Weighted clusters for the spin-1/2 Heisenberg model in a field on the bilayer square lattice, J = (1, 1), h = 1.5

Spins 1/2 sit on the infinite bilayer square lattice. Its 2D cell has two sites (A1, A2), and A1(1,0) is A1 shifted by (1,0) cells. Each cell's five bonds form two symmetry classes:
class 1, J₁ = 1: A1–A1(1,0), A1–A1(0,1), A2–A2(1,0), A2–A2(0,1) (in a layer, making separate nets)
class 2, J₂ = 1: A1–A2 (rungs, making dimers)
H = Σ J Sᵢ·Sⱼ − h Σ Sᶻᵢ counts each bond once, with h = 1.5 and ħ = 1. Bound the ground-state energy per site, e.

Bounds are rounded outwards (lower ones down, upper ones up). Unless stated otherwise, gaps and percentages come from the printed numbers.

Let c₁, c₂ be the means of ⟨S·S⟩ over each class and m that of ⟨Sᶻ⟩ over the sites. Then e = 2c₁ + 0.5 c₂ − 1.5 m. Let each bond take the field 0.3 |J| from each end. One bond splits by its total Sᶻ, with levels −0.75, 0.25, −0.05, 0.55. Term by term, e ≥ −(5/2) × 0.75 = −1.8750.

Any state bounds e from above. These repeat a unit along the given cell vectors, perhaps with commuting or disjoint gates on top, so that interval arithmetic can evaluate them on the infinite lattice.
optimized unit | repeated by | e ≤
four unentangled spins | (1,1) (1,−1) | −0.7375 + 10⁻⁶
four spins with 10 commuting gates exp(−iθSᶻSᶻ), one a bond, in local axes | (1,1) (1,−1) | −0.8502
one 16-site cluster | (2,2) (2,−2) | −0.8276
one 16-site cluster joined by four 4-site gates | (2,2) (2,−2) | −0.8658

For Anderson's cluster bound, spread one cell's total couplings, 4 for c₁, 1 for c₂ and −3 for m, over the matching terms in a cluster, to make an operator W. Averaged over its symmetry copies, ⟨W⟩ = 2e in the ground state, so e ≥ λ/2 for its lowest eigenvalue λ. The weights can be tuned, and other terms added with weights that cancel over equivalent places, since neither changes that average. These are six of 43 clusters tried with tuned weights, each the best trade-off of bound and simplicity in its size range, except III, picked as a weaker contrast:
I, A1 with four of its five neighbours: A1, A1(−1,0), A1(0,1), A1(0,−1), A2
II, A1 with its five neighbours and one further site: A1, A1(−1,0), A1(1,0), A1(0,1), A1(0,−1), A2, A2(−1,0)
III, a class-1 square with four of its twelve neighbours: A1, A1(1,0), A1(1,1), A1(0,1), A2, A2(1,0), A2(0,1), A2(1,1)
IV, A1 with its five neighbours and three further sites: A1, A1(−1,0), A1(1,0), A1(0,1), A1(0,−1), A2, A2(−1,0), A1(−1,1), A1(−1,−1)
V, a class-1 bond with its eight neighbours and two further sites: A1, A1(1,0), A2, A2(1,0), A1(−1,0), A1(2,0), A2(−1,0), A2(2,0), A1(0,1), A1(0,−1), A1(1,1), A1(1,−1)
VI, A1 with its five neighbours and eight further sites: A1, A2, A1(1,0), A1(−1,0), A1(0,1), A1(0,−1), A1(1,1), A1(1,−1), A1(−1,1), A1(−1,−1), A2(1,0), A2(−1,0), A2(0,1), A2(0,−1)

The table has certified lower bounds on e, with the number of free weights in brackets. The gap is from a row's best bound to the best trial state's energy, relative to that energy's magnitude, 0.8658.
cluster | sites | bonds by class | equal weights | tuned weights | added pair terms | added three-site terms | gap | seconds
I | 5 | 3+1 | −1.3926 | −1.0305 (4) | −1.0305 (8) | −1.0305 (14) | 19% | 0.3
II | 7 | 5+2 | −1.2867 | −0.9644 (9) | −0.9541 (27) | −0.9416 (80) | 8.8% | 1
III | 8 | 8+4 | −1.0504 | none free | none free | none free | 21% | 0.7
IV | 9 | 9+2 | −1.0759 | −0.9575 (12) | −0.9409 (44) | −0.9264 (178) | 7.0% | 12
V | 12 | 12+4 | −1.0423 | −0.9420 (10) | −0.9192 (42) | −0.9114 (199)* | 5.3% | 52
VI | 14 | 16+5 | −1.0967 | −0.9310 (7) | −0.9118 (27) | not run | 5.3% | 12
A * marks a search that stopped early. On V, tuned weights close 57% of the gap from −1.0423, added pair terms 13% and added three-site terms 4.4%. The 7 sites of II beat the 8 of III by 0.1088.

Number the sites of VI from 1 to 14. Each row's terms share its weight evenly.
for | terms | equal weight | mean in a ground state of that W | tuned weight
c₁ | 1–3, 1–4, 1–5, 1–6 | 1 | −0.317 | 2.29
c₁ | 2–11, 2–12, 2–13, 2–14 | 1 | −0.354 | 0.95
c₁ | 3–7, 3–8, 4–9, 4–10, 5–7, 5–9, 6–8, 6–10 | 2 | −0.388 | 0.76
c₂ | 1–2 | 0.2 | −0.261 | 0.69
c₂ | 3–11, 4–12, 5–13, 6–14 | 0.8 | −0.333 | 0.31
m | 1 | −3/14 | 0.332 | −1.01
m | 2 | −3/14 | −0.307 | −0.51
m | 3, 4, 5, 6 | −6/7 | −0.284 | −0.98
m | 7, 8, 9, 10 | −6/7 | 0.366 | −0.19
m | 11, 12, 13, 14 | −6/7 | 0.412 | −0.31
Equal weights let m be −0.307 on site 2 but 0.412 on the equivalent site 11. Tuning gives these two terms the weights −0.51 and −0.078, and both means become 0.111 in a mixture of the tuned W's lowest states. For total Sᶻ = −1, 0, 1, 2, 3, W's lowest levels are −1.8209, −1.8470, −1.8622, −1.8615, −1.8224, and no other sector goes below the least of them. With these rounded weights, interval Cholesky factorization proves W ≥ −1.8622, so e ≥ −0.9311. The table's −0.9310 comes from a separate certificate, with the weights tuned to seven decimals.

That optimum still tells apart operators that the lattice makes equivalent. Added terms equalize the sets (a), (b) and (c) in turn, each the best of up to four tried, using six of the 20 further free weights.
set | added terms | mean just before its turn | weight
(a) | SˣSˣ + SʸSʸ on 1–11, 1–12, 1–13, 1–14 | 0.182 | −0.41
(a) | SˣSˣ + SʸSʸ on 2–3, 2–4, 2–5, 2–6 | 0.184 | −0.07
(a) | SˣSˣ + SʸSʸ on 7–11, 7–13, 8–11, 8–14, 9–12, 9–13, 10–12, 10–14 | 0.231 | 0.48
(b) | SˣSˣ + SʸSʸ on 1–7, 1–8, 1–9, 1–10 | 0.175 | −0.97
(b) | SˣSˣ + SʸSʸ on 3–5, 3–6, 4–5, 4–6 | 0.198 | 0.74
(b) | SˣSˣ + SʸSʸ on 11–13, 11–14, 12–13, 12–14 | 0.250 | 0.23
(c) | Sᶻ₁Sᶻ₇, Sᶻ₁Sᶻ₈, Sᶻ₁Sᶻ₉, Sᶻ₁Sᶻ₁₀ | 0.033 | −0.83
(c) | Sᶻ₄Sᶻ₅, Sᶻ₄Sᶻ₆, Sᶻ₃Sᶻ₅, Sᶻ₃Sᶻ₆ | 0.052 | 0.71
(c) | Sᶻ₁₂Sᶻ₁₃, Sᶻ₁₂Sᶻ₁₄, Sᶻ₁₁Sᶻ₁₃, Sᶻ₁₁Sᶻ₁₄ | 0.054 | 0.12
The ten earlier weights are now 2.61, 1.03, 0.36, 0.86, 0.14, −1.19, −0.6, −0.92, −0.03, −0.26. With this rounding, W ≥ −1.8303, so e ≥ −0.9152, a gain of 0.0159. With unrounded weights, the three steps bring 36%, 31% and 33% of the gain. The table's −0.9118 comes from a separate certificate, with all 27 free weights tuned to seven decimals.

The best lower bound is the table's entry for V with added three-site terms, whose certificate isn't printed. So −0.9114 ≤ e ≤ −0.8658, which is 0.1283 to 0.1739 below the unentangled state's −0.7375. Diagonalizing 16 sites with periods (2,2) (2,−2) gives an uncertified −0.8988.
uncertified mean | optimum of cluster V | best trial state | difference × coefficient in e
c₁ | −0.3044 | −0.2749 | 0.0590
c₂ | −0.3055 | −0.2795 | 0.0130
m | 0.0997 | 0.1176 | −0.0269
The last column adds up to 0.0451, which differs from cluster V's gap of 0.0456 as its optimum's means are only approximate.

Retuning cluster V, without added terms, at other values of h gives these bounds, beside its uncertified means:
h | e ≥ | c₁ | c₂ | m
0 | −0.8693 | −0.35 | −0.34 | 0.00
0.5 | −0.8746 | −0.35 | −0.34 | 0.03
1 | −0.8987 | −0.33 | −0.32 | 0.07
2 | −1.0066 | −0.28 | −0.27 | 0.15
2.5 | −1.0915 | −0.25 | −0.24 | 0.19
3.5 | −1.3290 | −0.14 | −0.13 | 0.28
Used as a trial state at another h, the original ground state has energy e + (−m)(h − 1.5), which can't be below that row's bound. Since e ≤ −0.8658, h = 2.5 gives m ≤ (−1.0915 + 0.8658)/(−1) ≤ 0.226 and h = 0 gives m ≥ (−0.8693 + 0.8658)/1.5 ≥ −0.003.